Temple and Lehmann bounds for a sum of two powers in the s wave

In the continuum in three dimensions, H = −∇² + V(r) (ħ = 1, mass ½), with V(r) = r^(2/3) − 1/r^(2/3). Bound the lowest level E with ℓ = 0, using N-term polynomials in r times r e^(−0.9r) or in r² times r e^(−0.25r²) as reduced radial functions. Errors are relative to the kinetic energy.

Bounds are rounded outwards (lower ones down, upper ones up), and Temple's parameter ρ is rounded down. Errors and the gap come from the printed numbers.

Temple's bound, E ≥ ⟨H⟩ − σ²/(ρ − ⟨H⟩) with σ² = ⟨H²⟩ − ⟨H⟩², follows from (H − E)(H − ρ) ≥ 0. It needs a ρ above ⟨H⟩ and no higher than the rest of this sector's spectrum. Interval arithmetic shows V ≥ 2.896 − 0.018496/sinh²(0.34r) − 3.31707264 sech²(0.34r). That Pöschl–Teller potential, a constant plus α²s(s − 1)/sinh²(αr) − α²b(b + 1) sech²(αr) with α = 0.34, s = 0.8 and b = 4.88, adds −α²(b − s − 2n)² to that constant for n nodes. It therefore has its second level at 2.896 − (0.34·2.08)² ≈ 2.396, so take ρ = 2.39. For reference, node counting gives 1.22736040 < E < 1.22736041, with a kinetic energy near 0.731. The tables give the N-term Ritz upper bound, that state's variance and Temple bound, and Lehmann's lower bound. Brackets give errors from the middle of the node count's interval.

For u = r e^(−0.9r), Hu/u = 1.8/r − 1/r^(2/3) − 0.81 + r^(2/3). ⟨1/r⟩ = 0.9, ⟨1/r^(2/3)⟩ ≈ 0.88091074 and ⟨r^(2/3)⟩ ≈ 1.3557233, so ⟨H⟩ ≈ 1.284813. The square is 3.24/r² − 3.6/r^(5/3) + 1/r^(4/3) − 2.916/r + 1.62/r^(2/3) + 3.6/r^(1/3) − 1.3439 − 1.62r^(2/3) + r^(4/3), so ⟨H²⟩ ≈ 5.248800 − 4.281226 + 0.988322 − 2.624400 + 1.427075 + 3.294408 − 1.343900 − 2.196272 + 2.114669 ≈ 2.627476 and σ² ≈ 0.97673. Temple subtracts 0.97673/1.1052 ≈ 0.8838.
With u normalized and ru added, the matrices of 1, H and H² are S ≈ [[1, 1.66667], [1.66667, 3.7037]], H ≈ [[1.28481, 2.06974], [2.06974, 6.04519]] and G ≈ [[2.62748, 1.3384], [1.3384, 13.052]]. From the unrounded entries, Ritz's equation is λ² − 4.21700λ + 3.76177 ≈ 0. Lehmann's bound, the best Temple bound in the span, is the root below ρ of det(G − ρH − λ(H − ρS)), here λ² − 19.6850λ + 22.1462 ≈ 0.
N | Ritz | its σ² | its Temple bound | Lehmann
1 | 1.285 (7.9%) | 0.9767 | 0.401 (113%) | 0.401 (113%)
2 | 1.282 (7.5%) | 0.7305 | 0.622 (83%) | 1.197 (4.2%)
3 | 1.2357 (1.1%) | 0.0685 | 1.176 (7.0%) | 1.2223 (0.69%)
4 | 1.22770 (0.046%) | 0.00428 | 1.2240 (0.46%) | 1.2262 (0.16%)
6 | 1.227457 (0.013%) | 0.001157 | 1.22646 (0.12%) | 1.22676 (0.082%)
8 | 1.2273648 (0.00060%) | 0.00175 | 1.2258 (0.21%) | 1.22686 (0.068%)
At N = 8 (0.1 s), the Ritz state's innermost 1% of probability carries 98% of σ², and its outermost 1% carries under 1%. The node count's ρ = 2.51 would take Lehmann's bound to 1.22699 (0.051%).

For u = r e^(−0.25r²), Hu/u = −1/r^(2/3) + 1.5 + r^(2/3) − 0.25r². ⟨1/r^(2/3)⟩ ≈ 0.830861, ⟨r^(2/3)⟩ ≈ 1.33730 and ⟨r²⟩ = 3, so ⟨H⟩ ≈ 1.25644. The square is 1/r^(4/3) − 3/r^(2/3) + 0.25 + 3r^(2/3) + 1.5r^(4/3) − 0.75r² − 0.5r^(8/3) + 0.0625r⁴, so ⟨H²⟩ ≈ 0.8024 − 2.4926 + 0.2500 + 4.0119 + 2.9080 − 2.2500 − 2.4517 + 0.9375 ≈ 1.7155 and σ² ≈ 0.1369. Temple subtracts 0.1369/1.134 ≈ 0.1207.
Adding r²u gives S ≈ [[1, 3], [3, 15]], H ≈ [[1.25644, 3.71476], [3.71476, 27.6352]] and G ≈ [[1.7155, 4.89329], [4.89329, 62.3806]]. From the unrounded entries, Ritz's equation is λ² − 4.03221λ + 3.48709 ≈ 0. Lehmann's is λ² − 4.87493λ + 4.24808 ≈ 0.
N | Ritz | its σ² | its Temple bound | Lehmann
1 | 1.2565 (4.0%) | 0.137 | 1.135 (13%) | 1.135 (13%)
2 | 1.2562 (3.9%) | 0.136 | 1.136 (12%) | 1.136 (12%)
3 | 1.2336 (0.85%) | 0.0708 | 1.172 (7.6%) | 1.183 (6.1%)
4 | 1.2326 (0.72%) | 0.0646 | 1.176 (7.0%) | 1.183 (6.1%)
6 | 1.2295 (0.29%) | 0.0438 | 1.191 (5.0%) | 1.197 (4.2%)
8 | 1.2286 (0.17%) | 0.0336 | 1.199 (3.9%) | 1.203 (3.3%)
At N = 8 (0.1 s), the Ritz state's innermost 1% of probability carries 70% of σ², and its outermost 1% carries 2%.

With ρ = 2.39, the tables give at best 1.22686 ≤ E ≤ 1.2273648, a gap of 0.069%.